Band minimum with Rashba spin–orbit coupling and a Zeeman term, in a rectangular lattice with plane group p2gg

A spin-½ particle in the infinite plane has H = p² + p₁σy − p₂σx + 0.1 σz + V, where p₁ and p₂ are the components of −i∇ along ∇x and across it (on the side of ∇y), and

V = 2.5 C₁ + C₂ − C₃
C₁ = cos x cos y
C₂ = cos 2x
C₃ = sin 2x sin y

The coordinates are the phases bᵢ·r of the cell's reciprocal basis, so ∇² = ∂x² + 2∂y², with energies in units of ħ²b₁²/2m. Reciprocal vectors G = (h, j) have integer entries, and |G|² = h² + 2j². Bound its least energy E₁ over all Bloch vectors.

Bounds are rounded outwards (lower ones down, upper ones up), and squared distances are rounded up. Percentages come from the printed numbers.

Term by term V ≥ −(2.5×1 + 1×1 + 1×1) = −4.5, and subdividing the cell proves V ≥ v = −2.07. First bound E₀, the least energy of p² + V, whose eigenfunction is positive and so fully symmetric.

function | t = p² | mean square
f₁ = 1 | 0 | 1
f₂ = cos x cos y | 3 | 1/4
f₃ = cos 2x | 4 | 1/2
f₄ = sin 2x sin y | 6 | 1/4
f₅ = cos 2y | 8 | 1/2
f₆ = sin x sin 2y | 9 | 1/4
f₇ = cos 3x cos y | 11 | 1/4
f₈ = cos 2x cos 2y | 12 | 1/4
f₉ = sin 3x sin 2y | 17 | 1/4

C₁f₁ = f₂
C₂f₁ = f₃
C₃f₁ = f₄
Vf₁ = 2.5 f₂ + f₃ − f₄
C₁f₂ = (1/4) f₁ + (1/4) f₃ + (1/4) f₅ + (1/4) f₈
C₂f₂ = (1/2) f₂ + (1/2) f₇
C₃f₂ = (1/4) f₆ + (1/4) f₉
Vf₂ = 0.625 f₁ + 0.5 f₂ + 0.625 f₃ + 0.625 f₅ − 0.25 f₆ + 0.5 f₇ + 0.625 f₈ − 0.25 f₉

Orthogonal to f₁ and f₂, p² + V ≥ t + v ≥ 4 − 2.07 = 1.93. So E = −0.541 is a lower bound if the Schur complement of p² + V − E on f₁ and f₂ is nonnegative. Each other function lowers that by at most the product of its couplings over t + v − E, which leaves [[a, b], [b, c]], with
a = 0.541 − 0.5/2.471 − 0.25/4.471 ≥ 0.2827
c = 1.01025 − 0.1953125/2.471 − 0.1953125/6.471 − 0.015625/7.471 − 0.0625/9.471 − (25/256)/10.471 − 0.015625/15.471 ≥ 0.8819
|b| = |0.625 − 0.3125/2.471| ≤ 0.4986
As a > 0 and ac ≥ b², E₀ ≥ −0.541. From above, f₁ + u f₂ has energy (1.25 u + 0.875 u²)/(1 + 0.25 u²), and u = −0.64 gives E₀ ≤ −0.400. More functions give −0.4896 ≤ E₀ ≤ −0.4895.

Without V the least energy is min [p² − √(p² + 0.01)] = −0.26, so E₁ ≥ −2.330. Multiplying the minimizing spinor plane wave by that eigenfunction gives E₁ ≤ E₀ − 0.26 ≤ −0.749. Completing squares, H = (p₁ + 0.5σy)² + (p₂ − 0.5σx)² − 0.5 + 0.1σz + V. A gauge field, even a matrix one, can't bring the kinetic energy below that of the spinor's modulus, so this diamagnetic inequality gives E₁ ≥ E₀ − 0.5 − 0.1 ≥ −1.090. Or give a share s of p² to the spin terms and the rest to V, and add the two parts' least energies. These rows include the best of s = 0.1, 0.2, …, 0.9:

s | spin part ≥ | lattice part ≥ | E₁ ≥
0.3 | −0.837 | −0.614 | −1.451
0.5 | −0.505 | −0.738 | −1.243
0.7 | −0.365 | −0.926 | −1.291

V's symmetries, with the spin turned to match and time reversed for each reflection, leave 1/4 of the zone, a quadrilateral with corners Γ = (0, 0), X = (1/2, 0), Y = (0, 1/2) and S = (1/2, 1/2). Keep 130 spinor waves, and use H ≥ p² − |p| − 2.17 on the rest, with |p| ≥ |G| − max |k|, in a Schur complement at energy 0.8, to get a lower matrix. Cut the domain into cells, and let μ be the lower matrix's least eigenvalue at k, which is at most the lowest band there. For any point c, μ − |k − c|² is concave in k, so its least value at the corners bounds the whole cell. With rounded entries, eight triangles give E₁ ≥ −0.855:

corners | μ there | c | squared distance to c | least difference
Γ, (0, 1/4), (1/4, 1/4) | −0.691, −0.791, −0.797 | (0.14, 0.23) | 0.126, 0.021, 0.013 | −0.817
Γ, (1/4, 0), (1/4, 1/4) | −0.691, −0.777, −0.797 | (0.25, 0.15) | 0.108, 0.045, 0.020 | −0.822
(0, 1/4), Y, (1/4, 1/4) | −0.791, −0.810, −0.797 | (0.12, 0.38) | 0.049, 0.044, 0.051 | −0.854
(1/4, 0), X, (1/4, 1/4) | −0.777, −0.811, −0.797 | (0.38, 0.12) | 0.046, 0.044, 0.051 | −0.855
(1/4, 1/4), Y, (1/4, 1/2) | −0.797, −0.810, −0.781 | (0.12, 0.38) | 0.051, 0.044, 0.046 | −0.854
(1/4, 1/4), (1/4, 1/2), S | −0.797, −0.781, −0.717 | (0.25, 0.36) | 0.025, 0.040, 0.102 | −0.822
(1/4, 1/4), X, (1/2, 1/4) | −0.797, −0.811, −0.794 | (0.38, 0.12) | 0.051, 0.044, 0.049 | −0.855
(1/4, 1/4), (1/2, 1/4), S | −0.797, −0.794, −0.717 | (0.37, 0.3) | 0.020, 0.022, 0.097 | −0.817

Ritz's value at about (0, 0.410), found by the bisection below, gives E₁ ≤ −0.816728. The slack is the distance to the best upper bound, as a share of E₀ − E₁ ≈ 0.327. Now bisect the worst cell repeatedly, each half keeping its parent's bound if that is better. Here the corner values and distances aren't rounded.

method | E₁ ≥ | slack | time
diamagnetic | −1.090 | 84% | –
sharing, s = 0.5 | −1.243 | 130% | –
two triangles | −0.910 | 29% | 20 ms
eight triangles | −0.851 | 10% | 0.1 s
30 triangles | −0.8180 | 0.39% | 0.5 s
120 triangles | −0.816759 | 0.0095% | 2.0 s

So −0.816759 ≤ E₁ ≤ −0.816728. At Γ the band is at least −0.691, so the minimum isn't there. The spin terms gain between 1.25 and 1.26 times what they do without V. At other couplings:

spin–orbit terms times | E₀ − E₁ | without V | a near-best k
0.5 | [0.121, 0.122] | 0.103 | (0.09, 0)
1 | [0.327, 0.328] | 0.260 | (0, 0.41)
1.5 | [0.803, 0.804] | 0.567 | (0, 0.31)